Shifting the density of three strictly correlated atoms on 6 sites of a simple cubic lattice

A finite lattice model has three atoms, at most one per site. The sites are A (0,0,0), B (0,0,1), C (3,0,0), D (3,1,0), E (2,0,1), F (3,0,1). The soft-core pair energy 100/(1 + r⁶/8) is rounded to w = 89, 50, 23, 11, 6, 1, 1, 1 at squared distances r² = 1, 2, 3, 4, 5, 9, 10, 11. For 0 ≤ x ≤ 0.7 the mean occupations are ρ = A 0.1 + x, B 0.1 + x, C 0.6, D 0.5, E 1 − x, F 0.7 − x. A plan is a mixture of configurations (lists of occupied sites) with these means, and V(x) is the least mean repulsion of any plan.

The pair energies are
   B C  D  E  F
A 89 1  1  6  1
B    1  1 11  1
C      89 50 89
D         23 50
E            89

Lower bounds. For a potential u on the sites, let c be the least of repulsion minus summed u over the 20 configurations. Averaging over a plan gives V(x) ≥ c + Σ u_i ρ_i(x), a line of slope u_A + u_B − u_E − u_F. Each u below is optimal at the stated x, and a configuration that attains c is in brackets.
1. At x = 0, u = (0, 5, 171, 105, 142, 171) has c = 57 − 313 = −256 (ACE) and Σuρ = 417.3 − 308x, so V ≥ 161.3 − 308x.
2. At x = 0.7, u = (56, 61, 56, 56, 0, 17) has c = 91 − 173 = −82 (ABC) and Σuρ = 85.2 + 100x, so V ≥ 3.2 + 100x.
3. Lines 1 and 2 cross at x ≈ 0.39, where u = (0, 5, 132, 105, 76, 93) has c = 57 − 208 = −151 (ACE) and Σuρ = 273.3 − 164x, so V ≥ 122.3 − 164x.
4. Lines 1 and 3 cross at x ≈ 0.27, where u = (0, 5, 144, 105, 115, 144) has c = 57 − 259 = −202 (ACE) and Σuρ = 355.2 − 254x, so V ≥ 153.2 − 254x.
5. Lines 2 and 3 cross at x ≈ 0.45, where u = (29, 34, 56, 29, 0, 17) has c = 91 − 119 = −28 (ABC) and Σuρ = 66.3 + 46x, so V ≥ 38.3 + 46x.
6. Lines 3 and 4 cross at x ≈ 0.34, where u = (0, 5, 132, 105, 115, 132) has c = 57 − 247 = −190 (ACE) and Σuρ = 339.6 − 242x, so V ≥ 149.6 − 242x.

Upper bounds. At both ends, and wherever the highest line changes, a plan attains it:
x = 0: 0.4 DEF + 0.3 CEF + 0.1 ACE + 0.1 BCE + 0.1 CDE costs 0.4·162 + 0.3·228 + 0.1·57 + 0.1·62 + 0.1·162 = 161.3.
Lines 1 and 4, x = 8.1/54 = 0.15: 0.4 DEF + 0.25 ACE + 0.15 BCF + 0.1 BCE + 0.1 CDE costs 0.4·162 + 0.25·57 + 0.15·91 + 0.1·62 + 0.1·162 = 115.1.
Lines 4 and 6, x = 3.6/12 = 0.3: 0.4 ACE + 0.3 BDF + 0.1 BCE + 0.1 CDE + 0.1 DEF costs 0.4·57 + 0.3·52 + 0.1·62 + 0.1·162 + 0.1·162 = 77.
Lines 6 and 3, x = 27.3/78 = 0.35: 0.4 ACE + 0.35 BDF + 0.1 BCE + 0.1 CDE + 0.05 ADE costs 0.4·57 + 0.35·52 + 0.1·62 + 0.1·162 + 0.05·30 = 64.9.
Lines 3 and 5, x = 84/210 = 0.4: 0.4 ACE + 0.3 BDF + 0.1 ADE + 0.1 BCD + 0.1 BCE costs 0.4·57 + 0.3·52 + 0.1·30 + 0.1·91 + 0.1·62 = 56.7.
Lines 5 and 2, x = 35.1/54 = 0.65: 0.5 ABC + 0.25 ADE + 0.1 BCD + 0.1 BDE + 0.05 BDF costs 0.5·91 + 0.25·30 + 0.1·91 + 0.1·35 + 0.05·52 = 68.2.
x = 0.7: 0.5 ABC + 0.2 ADE + 0.1 ABD + 0.1 BCD + 0.1 BDE costs 0.5·91 + 0.2·30 + 0.1·91 + 0.1·91 + 0.1·35 = 73.2.
Mixing neighbouring plans attains it in between, so V is exact throughout. Its greatest sag below its end-to-end chord is 54.26, and relative to that the largest gap was 31% with 2 lines, 20% with 3 or 4 and 0.96% with 5.

At a kink two potentials are optimal, so their difference stops a combination of counts n from fluctuating:
x | slope | in every optimal plan
0.15 | −308 → −254 | n(ABD) = 1
0.3 | −254 → −242 | n(CF) = 1
0.35 | −242 → −164 | n(EF) = 1
0.4 | −164 → 46 | n(AB) = 1
0.65 | 46 → 100 | n(ABD) = 2
For any bias b between −164 and 46, V(x) − bx is least at x = 0.4.